Anisotropic chiral Rabi model: bounds on ⟨a†a⟩

A doublet (σz = ±1, σ₊ = σ₋† = |↑⟩⟨↓|) couples to untruncated oscillators a and b. In units of a's quantum,
H = a†a + 0.5b†b + 2.5σz + 0.6(aσ₊ + a†σ₋) + 0.8(b†σ₊ + bσ₋).
Enclose ⟨a†a⟩ in the lowest of the states that H connects to |0,1,↓⟩ (no quanta in a, one in b).

Bounds are rounded outwards (lower ones down, upper ones up), and pivots are rounded down. Widths come from the printed numbers.

aσ₊ annihilates |0,1,↓⟩, and b†σ₊ and a†σ₋ alternately generate |0,1,↓⟩, |0,2,↑⟩, |1,2,↓⟩, |1,3,↑⟩, |2,3,↓⟩, …. In this chain d(n) = ⟨n|H|n⟩ and β(n) = ⟨n−1|H|n⟩², counting sites from 0.
|j,j+1,↓⟩: d(2j) = j + 0.5(j+1) − 2.5 = 1.5j − 2, β(2j) = 0.36j.
|j,j+2,↑⟩: d(2j+1) = j + 0.5(j+2) + 2.5 = 1.5j + 3.5, β(2j+1) = 0.64(j+2).
Thus d = −2, 3.5, −0.5, 5, 1, 6.5, 2.5, 8, … and β = 0, 1.28, 0.36, 1.92, 0.72, 2.56, 1.08, 3.2, ….

The lowest state is a trial state for H + εa†a, whose lowest level therefore obeys E(ε) ≤ E(0) + ε⟨a†a⟩. So E(0) is needed from above, and E(±ε) from below. The state ψ = (200, −41, 17, −3) has Σψ² = 41979 and Σdψ² = −80000 + 5883.5 − 144.5 + 45 = −74216, and the links subtract 2(8200√1.28 + 697√0.36 + 51√1.92) ≥ 19532.2, so ⟨H⟩ ≤ (−74216 − 19532.2)/41979 ≤ −2.2332. Its own value of a†a, (289 + 9)/41979 ≈ 0.00710, is no bound.

For ε = 0.05, d(2j) = 1.55j − 2 and d(2j+1) = 1.55j + 3.5. For any weight q > 0, a link can lower the energy by at most qψ(n)² + (β/q)ψ(n−1)², by a completed square. So H ≥ diag R, with R(n) = d(n) − q(n) − β(n+1)/q(n+1) and q(0) = 0. The weights q(2j) = j and q(2j+1) = j+2 give
R(2j) = 1.55j − 2 − j − 0.64 = 0.55j − 2.64,
R(2j+1) = 1.55j + 3.5 − (j+2) − 0.36 = 0.55j + 1.14.
Beyond site 3, R(n) ≥ R(4) = −1.54 ≥ x = −2.2331, so there the pivots of H − x, eliminated inwards by p(n) = d(n) − x − β(n+1)/p(n+1), are at least q(n). From q(4) = 2, rounding down:
p(3): 7.2831 − 0.72/2 → 6.9231
p(2): 1.7831 − 1.92/6.9231 → 1.5057
p(1): 5.7331 − 0.36/1.5057 → 5.494
p(0): 0.2331 − 1.28/5.494 → 0.0001
All are positive, so E(0.05) ≥ −2.2331.

For ε = −0.05, d(2j) = 1.45j − 2 and d(2j+1) = 1.45j + 3.5. The same q gives R(2j) = 0.45j − 2.64 and R(2j+1) = 0.45j + 1.14. Beyond site 3, R(n) ≥ R(4) = −1.74 ≥ x = −2.2339, and from q(4) = 2:
p(3): 7.1839 − 0.72/2 → 6.8239
p(2): 1.6839 − 1.92/6.8239 → 1.4025
p(1): 5.7339 − 0.36/1.4025 → 5.4772
p(0): 0.2339 − 1.28/5.4772 → 0.0002
So E(−0.05) ≥ −2.2339.

Hence ⟨a†a⟩ ≥ (−2.2331 + 2.2332)/0.05 = 0.002 and ⟨a†a⟩ ≤ (−2.2332 + 2.2339)/0.05 = 0.014. With more digits in the energies, and ⟨a†a⟩ ≈ 0.00717 as the scale:
last site kept | ε | lower | upper | width/⟨a†a⟩
1 | ±0.1 | −0.15 | 0.17 | 45
1 | ±0.01 | −1.44 | 1.44 | 402
1 | ±0.001 | −14.4 | 14.4 | 4017
3 | ±0.1 | 0.0057 | 0.0088 | 0.43
3 | ±0.01 | −0.003 | 0.017 | 2.8
3 | ±0.001 | −0.09 | 0.11 | 28
7 | ±0.1 | 0.0066 | 0.0078 | 0.17
7 | ±0.01 | 0.00711 | 0.00723 | 0.017
7 | ±0.001 | 0.007163 | 0.007176 | 0.0018

The curvature −E″(0) ≈ 0.011 adds about 0.011|ε| to the width at small ε, while errors in the energies are divided by |ε|. From the row with last site 7 and ε = ±0.001, 0.007163 ≤ ⟨a†a⟩ ≤ 0.007176.